One electron on the bare nuclei of C₅H₃NO (SMILES N#Cc1ccoc1)

The 10 nuclei of C₅H₃NO are fixed by this idealized Z-matrix, in bohr and degrees:
N1
C2 N1 2.2
C3 C2 2.7 N1 180
C4 C3 2.7 C2 128
C5 C4 2.6 C3 106 C2 180
O6 C5 2.55 C4 110.5 C3 0
C7 O6 2.55 C5 107 C4 0
H8 C4 2.05 C3 128 C2 0
H9 C5 2.05 C4 134 C3 180
H10 C7 2.05 C3 134 C2 0
One nonrelativistic electron in ℝ³ has H = −½Δ − Σ Zᵢ/rᵢ in atomic units. We enclose the deepest levels of this ion, C₅H₃NO⁴⁷⁺.

Bounds are rounded outwards (lower ones down, upper ones up). Percentages come from the printed numbers.

Near a nucleus Z, the other 9 attract by Φ + U₁ + U₂ + …, where the multipole Uₗ has the angular mean square (Mₗrˡ)²/(2l+1), so M₁ is the field. Its 1s level should be near e = −Z²/2 − Φ. Distances are shown rounded, but all sums use them unrounded.
N1: Φ = 6/2.2 + 6/4.9 + 6/6.90 + 6/9.05 + 8/9.01 + 6/6.78 + 1/7.33 + 1/11.0 + 1/7.36 ≈ 7.621, so e ≈ −32.121. The fields, 1.2 from C2, 0.25 from C3, 0.13 from C7, 0.13 from C4 and 5 more, combine to M₁ = 1.94; M₂ = 0.669 and M₃ = 0.273.
C2: Φ = 7/2.2 + 6/2.7 + 6/4.85 + 6/6.87 + 8/6.85 + 6/4.73 + 1/5.65 + 1/8.87 + 1/5.67 ≈ 10.416, so e ≈ −28.416. The fields, 1.4 from N1, 0.82 from C3, 0.27 from C7, 0.25 from C4 and 5 more, combine to M₁ = 0.195; M₂ = 1.08 and M₃ = 0.170.
C3: Φ = 7/4.9 + 2×6/2.7 + 6/4.23 + 8/4.24 + 6/2.59 + 2×1/4.28 + 1/6.27 ≈ 12.119, so e ≈ −30.119. The fields, 0.89 from C7, 0.82 from C2, 0.82 from C4, 0.44 from O6 and 5 more, combine to M₁ = 0.732; M₂ = 0.676 and M₃ = 0.266.
C4: Φ = 7/6.90 + 6/4.85 + 6/2.7 + 6/2.6 + 8/4.23 + 6/4.21 + 1/2.05 + 1/4.29 + 1/6.24 ≈ 10.979, so e ≈ −28.979. The fields, 0.89 from C5, 0.82 from C3, 0.45 from O6, 0.34 from C7 and 5 more, combine to M₁ = 1.66; M₂ = 0.520 and M₃ = 0.227.
C5: Φ = 7/9.05 + 6/6.87 + 6/4.23 + 6/2.6 + 8/2.55 + 6/4.10 + 1/4.15 + 1/2.05 + 1/5.98 ≈ 10.869, so e ≈ −28.869. The fields, 1.2 from O6, 0.89 from C4, 0.36 from C7, 0.33 from C3 and 5 more, combine to M₁ = 1.87; M₂ = 0.581 and M₃ = 0.291.
O6: Φ = 7/9.01 + 6/6.85 + 6/4.24 + 6/4.23 + 2×6/2.55 + 1/6.20 + 1/3.90 + 1/3.88 ≈ 9.866, so e ≈ −41.866. The fields, 0.92 from C5, 0.92 from C7, 0.34 from C4, 0.33 from C3 and 5 more, combine to M₁ = 1.97; M₂ = 0.482 and M₃ = 0.235.
C7: Φ = 7/6.78 + 6/4.73 + 6/2.59 + 6/4.21 + 6/4.10 + 8/2.55 + 1/6.21 + 1/5.99 + 1/2.05 ≈ 11.461, so e ≈ −29.461. The fields, 1.2 from O6, 0.89 from C3, 0.36 from C5, 0.34 from C4 and 5 more, combine to M₁ = 1.71; M₂ = 0.614 and M₃ = 0.295.

Cutting space into disjoint balls and their exterior, with Neumann conditions, lowers every level. For a nucleus alone in a ball of radius d, the slopes of hydrogen's regular s and p solutions at Zd give floors, in units of Z²: O (d = 0.7) has its first two levels above −0.503×64 and −0.181×64; N (d = 0.8) has its first two levels above −0.503×49 and −0.181×49; C (d = 0.9) has its first two levels above −0.504×36 and −0.183×36; H (d = 0.6) has no level under −2.557. In O6's ball the others attract by at most Σ Z/(distance − 0.7) ≈ 7/8.31 + 6/6.15 + 6/3.54 + 6/3.53 + 2×6/1.85 + 1/5.50 + 1/3.20 + 1/3.18, which rounds up to 12.6. The exterior's potential is harmonic, so it is lowest on some ball's surface. For each ball, here are that attraction, the floors under its first two levels, and the floor under the potential on its surface.
ball | others | first | second | surface
N1 | 9.9 | −34.6 | −18.8 | −18.7
C2 | 14.7 | −32.9 | −21.3 | −21.4
C3 | 17.0 | −35.2 | −23.6 | −23.7
C4 | 15.2 | −33.4 | −21.8 | −21.9
C5 | 15.3 | −33.5 | −21.9 | −22.0
O6 | 12.6 | −44.8 | −24.2 | −24.1
C7 | 16.1 | −34.3 | −22.7 | −22.8
H10 (the worst H) | 12.9 | −15.5 | – | −14.6
So at most 7 levels lie under ρ = −24.2, set by O6's second level, and the ground energy is at least −44.8, against −1152 for the united atom.

With that count, Temple's lower bound lies about σ²/(−24.2 − e) under the energy of a trial function with variance σ². A plain 1s has σ² ≈ M₁²/Z² + 9M₂²/2Z⁴ + 45M₃²/Z⁶. The factor 1 + Σ Uₗ(1/(lZ²) + r/((l+1)Z)), over l ≤ L, cancels those multipoles and gains about 9M₁²/4Z⁴ + 15M₂²/2Z⁶ + 525M₃²/8Z⁸.
N1: σ² ≈ 1.94²/49 + 0.669²/534 + 0.273²/2614 ≈ 0.078, and with every remainder bounded it is at most 0.079, costing 0.079/7.92 = 0.010. Polarizing gains 0.0035 + 2.9×10⁻⁵ + 8.5×10⁻⁷, and leaves σ² ≤ 0.0014, 0.00017, 0.00012 for L = 1, 2, 3.
C2: σ² ≈ 0.195²/36 + 1.08²/288 + 0.170²/1037 ≈ 0.0051, and with every remainder bounded it is at most 0.0054, costing 0.0054/4.22 = 0.0013. Polarizing gains 6.6×10⁻⁵ + 0.00019 + 1.1×10⁻⁶, and leaves σ² ≤ 0.0043, 7.4×10⁻⁵, 4.7×10⁻⁵ for L = 1, 2, 3.
C3: σ² ≈ 0.732²/36 + 0.676²/288 + 0.266²/1037 ≈ 0.017, and with every remainder bounded it is at most 0.017, costing 0.017/5.92 = 0.0029. Polarizing gains 0.00093 + 7.3×10⁻⁵ + 2.8×10⁻⁶, and leaves σ² ≤ 0.0019, 9.2×10⁻⁵, 2.1×10⁻⁵ for L = 1, 2, 3.
C4: σ² ≈ 1.66²/36 + 0.520²/288 + 0.227²/1037 ≈ 0.078, and with every remainder bounded it is at most 0.078, costing 0.078/4.78 = 0.016. Polarizing gains 0.0048 + 4.3×10⁻⁵ + 2.0×10⁻⁶, and leaves σ² ≤ 0.0015, 0.00027, 0.00020 for L = 1, 2, 3.
C5: σ² ≈ 1.87²/36 + 0.581²/288 + 0.291²/1037 ≈ 0.098, and with every remainder bounded it is at most 0.099, costing 0.099/4.67 = 0.021. Polarizing gains 0.0061 + 5.4×10⁻⁵ + 3.3×10⁻⁶, and leaves σ² ≤ 0.0020, 0.00044, 0.00033 for L = 1, 2, 3.
O6: σ² ≈ 1.97²/64 + 0.482²/910 + 0.235²/5825 ≈ 0.061, and with every remainder bounded it is at most 0.061, costing 0.061/17.7 = 0.0034. Polarizing gains 0.0021 + 6.6×10⁻⁶ + 2.2×10⁻⁷, and leaves σ² ≤ 0.00035, 4.6×10⁻⁵, 3.4×10⁻⁵ for L = 1, 2, 3.
C7: σ² ≈ 1.71²/36 + 0.614²/288 + 0.295²/1037 ≈ 0.083, and with every remainder bounded it is at most 0.083, costing 0.083/5.26 = 0.016. Polarizing gains 0.0051 + 6.1×10⁻⁵ + 3.4×10⁻⁶, and leaves σ² ≤ 0.0020, 0.00036, 0.00024 for L = 1, 2, 3.

Lehmann's method treats the 7 functions together: if (H−λ)(H−ρ) is negative on the span of m of them, m levels lie between λ and ρ. Terms between sites are bounded by Cauchy–Schwarz. This and Ritz's upper bounds take 1.0 s of interval arithmetic. The table has each level's enclosure without polarization, its widths before rounding as L grows, and the best enclosure.
level | near | L=0 | widths at L=1, 2, 3 | best | width/Φ
1 | O6 | [−41.8692, −41.8657] | 2×10⁻⁵, 2×10⁻⁶, 2×10⁻⁶ | [−41.867839, −41.867836] | 3×10⁻⁵%
2 | N1 | [−32.1306, −32.1206] | 0.0002, 2×10⁻⁵, 1×10⁻⁵ | [−32.12421, −32.12419] | 0.0003%
3 | C3 | [−30.1218, −30.1189] | 0.0003, 2×10⁻⁵, 5×10⁻⁶ | [−30.119969, −30.119964] | 4×10⁻⁵%
4 | C7 | [−29.477, −29.460] | 0.0004, 6×10⁻⁵, 4×10⁻⁵ | [−29.46606, −29.46601] | 0.0004%
5 | C4 | [−28.996, −28.979] | 0.0003, 6×10⁻⁵, 5×10⁻⁵ | [−28.98407, −28.98401] | 0.0005%
6 | C5 | [−28.891, −28.868] | 0.0004, 0.0001, 8×10⁻⁵ | [−28.87510, −28.87501] | 0.0008%
7 | C2 | [−28.4176, −28.4162] | 0.001, 2×10⁻⁵, 1×10⁻⁵ | [−28.41652, −28.41649] | 0.0003%

The C levels spread over at least 1.70, from C3 up to C2. To more digits C5's e is in [−28.8688716, −28.8688715], so level 6 lies between 0.00613 and 0.00623 below it. The balls' −44.8 was 7.0% too low.